Ground-state bootstrap of three coupled Kerr oscillators with two-photon driving

Bosonic modes a, b and c have, with no cut-off on the number of quanta,
  H = a†²a² + a†a − (a†² + a²) + b†²b² + b†b − (b†² + b²) + c†²c² + c†c − (c†² + c²) + 0.25(a†b + b†a) + 0.25(a†c + c†a).
Bound its lowest eigenvalue E₀ on both sides.

Bounds, including derived ones, are rounded outwards (lower ones down, upper ones up). Widths and growth factors come from the printed numbers, and keep two significant digits.

Means are taken in a ground state, averaged over (a, b, c) → (−a, −b, −c), (b, c) → (c, b) and complex conjugation, so they are real. The equations of motion are
  [a, H] = 2a†a² − 2a† + a + 0.25b + 0.25c
  [b, H] = 2b†b² + 0.25a − 2b† + b
  [c, H] = 2c†c² + 0.25a − 2c† + c
Stationarity, ⟨[O, H]⟩ = 0, gives
  O = a²: 4⟨a†a³⟩ + 4⟨a²⟩ − 4⟨a†a⟩ + 0.5⟨ab⟩ + 0.5⟨ac⟩ − 2 = 0
  O = a†b: −2⟨a†b†a²⟩ + 2⟨b†²ab⟩ + 0.25⟨a†a⟩ − 0.25⟨b†b⟩ − 0.25⟨c†b⟩ = 0
  O = ab: 2⟨a†a²b⟩ + 2⟨b†ab²⟩ + 0.25⟨a²⟩ + 2⟨ab⟩ − 4⟨b†a⟩ + 0.25⟨b²⟩ + 0.25⟨bc⟩ = 0
  O = b²: 4⟨b†b³⟩ + 0.5⟨ab⟩ + 4⟨b²⟩ − 4⟨b†b⟩ − 2 = 0
  O = c²: 4⟨c†c³⟩ + 0.5⟨ac⟩ + 4⟨c²⟩ − 4⟨c†c⟩ − 2 = 0
No operator lowers the ground energy, so ⟨O†[H, O]⟩ ≥ 0:
  O = a: −2⟨a†²a²⟩ + 2⟨a²⟩ − ⟨a†a⟩ − 0.25⟨b†a⟩ − 0.25⟨c†a⟩ ≥ 0
  O = a†: 2⟨a†²a²⟩ − 2⟨a²⟩ + 5⟨a†a⟩ + 0.25⟨b†a⟩ + 0.25⟨c†a⟩ + 1 ≥ 0
  O = b: −2⟨b†²b²⟩ − 0.25⟨b†a⟩ + 2⟨b²⟩ − ⟨b†b⟩ ≥ 0
  O = b†: 2⟨b†²b²⟩ + 0.25⟨b†a⟩ − 2⟨b²⟩ + 5⟨b†b⟩ + 1 ≥ 0
  O = a†a: 4⟨a²⟩ − 0.25⟨b†a⟩ − 0.25⟨c†a⟩ ≥ 0
  O = a†b: 2⟨a†²b†a²b⟩ − 2⟨a†b†²ab²⟩ − 0.25⟨a†b†a²⟩ − 2⟨b†a²b⟩ + 2⟨a†ab²⟩ + 4⟨a†b†ab⟩ + 0.25⟨b†²ab⟩ + 0.25⟨b†c†ab⟩ − 2⟨b†²b²⟩ − 0.25⟨b†a⟩ + 2⟨b²⟩ ≥ 0

For a short certificate, H equals −1.85 + Σ v†Gv, where the positive pivots of G's Gaussian elimination show that it is a sum of squares:
  v = (c², b², a², 1), G = [1, 0, 0, −0.6734; 0, 1, 0, −0.6734; 0, 0, 1, −0.7221; −0.6734, −0.6734, −0.7221, 1.4423], pivots ≈ 1.0, 1.0, 1.0, 0.014
    v†Gv = a†²a² + b†²b² + c†²c² − 0.7221(a†² + a²) − 0.6734(b†² + b²) − 0.6734(c†² + c²) + 1.4423
  v = (c, b, a, c†, b†, a†), G = [0.8573, −0.0207, 0.2997, −0.3266, 0, 0.0085; −0.0207, 0.8573, 0.2997, 0, −0.3266, 0.0085; 0.2997, 0.2997, 0.8777, −0.0085, −0.0085, −0.2779; −0.3266, 0, −0.0085, 0.1427, 0.0207, −0.0497; 0, −0.3266, −0.0085, 0.0207, 0.1427, −0.0497; 0.0085, 0.0085, −0.2779, −0.0497, −0.0497, 0.1223], pivots ≈ 0.86, 0.86, 0.66, 4.5×10⁻⁴, 4.4×10⁻⁴, 4.3×10⁻⁴
    v†Gv = −0.2779(a†² + a²) + a†a + 0.25(a†b + b†a) + 0.25(a†c + c†a) − 0.3266(b†² + b²) + b†b − 0.3266(c†² + c²) + c†c + 0.4077
So E₀ ≥ −1.85.

By themselves, squares O†O with O above degree 2 add nothing, since their leading terms can't cancel. They count in the rows that impose both ⟨O†O⟩ ≥ 0 and ⟨O†[H, O]⟩ ≥ 0. The table has the least and greatest ⟨H⟩ that the constraints allow, for all O up to a degree, from exactly checked semidefinite duals. The width between them is relative to 0.367, the best upper bound's gain over the best coherent state, whose energy is about −1.342.

constraints | free moments | lower | upper | width | seconds
squares only | 46 | −1.835 | none | — | 0.1
both, degree 2 | 81 | −1.835 | −1.246 | 1.6 | 0.2
both, degree 3 | 272 | −1.70962 | −1.638 | 0.20 | 13

A trial state with 18 oscillator states a mode gives E₀ ≤ −1.70934. With constraints left out at degree 3, each bound's distance from the opposite end of the best interval, [−1.70962, −1.70934], grows by the factor in brackets:

restriction | lower | upper
O above degree 2 only annihilates | −1.801 (×330) | −1.372 (×4.7)
O above degree 2 has at most one creation operator | −1.7135 (×15) | −1.416 (×4.1)
no O above degree 2 mixes modes | −1.721 (×42) | −1.586 (×1.7)
⟨O†[H, O]⟩ ≥ 0 only to degree 2, stationarity kept | −1.70962 (×1.0) | −1.421 (×4.0)
⟨O†O⟩ only to degree 2 | −1.771 (×220) | −1.590 (×1.7)

With ⟨H⟩ at most the trial state's energy, the constraints bound other means, beside uncertified values.

mean of | certified at degree 3 | an optimum with squares only
a†a | [0.3999, 0.4040] | 0.44
b†b | [0.3424, 0.3450] | 0.38
a†²a² | [0.4272, 0.4298] | 0.52
a†² + a² | [1.2916, 1.2958] | 1.44
a†b + b†a | [−0.526, −0.514] | −0.64
a†b† + ab | [−0.628, −0.617] | −0.80
a†b†ab | [0.1716, 0.1738] | 0.33

The best coherent state, rounded to a = 0.9, b = −0.8 and c = −0.8, gives E₀ ≤ −1.334. The ratio ⟨a†²a²⟩/⟨a†a⟩² is in [2.617, 2.688], so the quanta are bunched. The variance of i(a† − a) is in [0.504, 0.517], below the vacuum's 1. The covariance of a†a and b†b is positive, in [0.0322, 0.0369].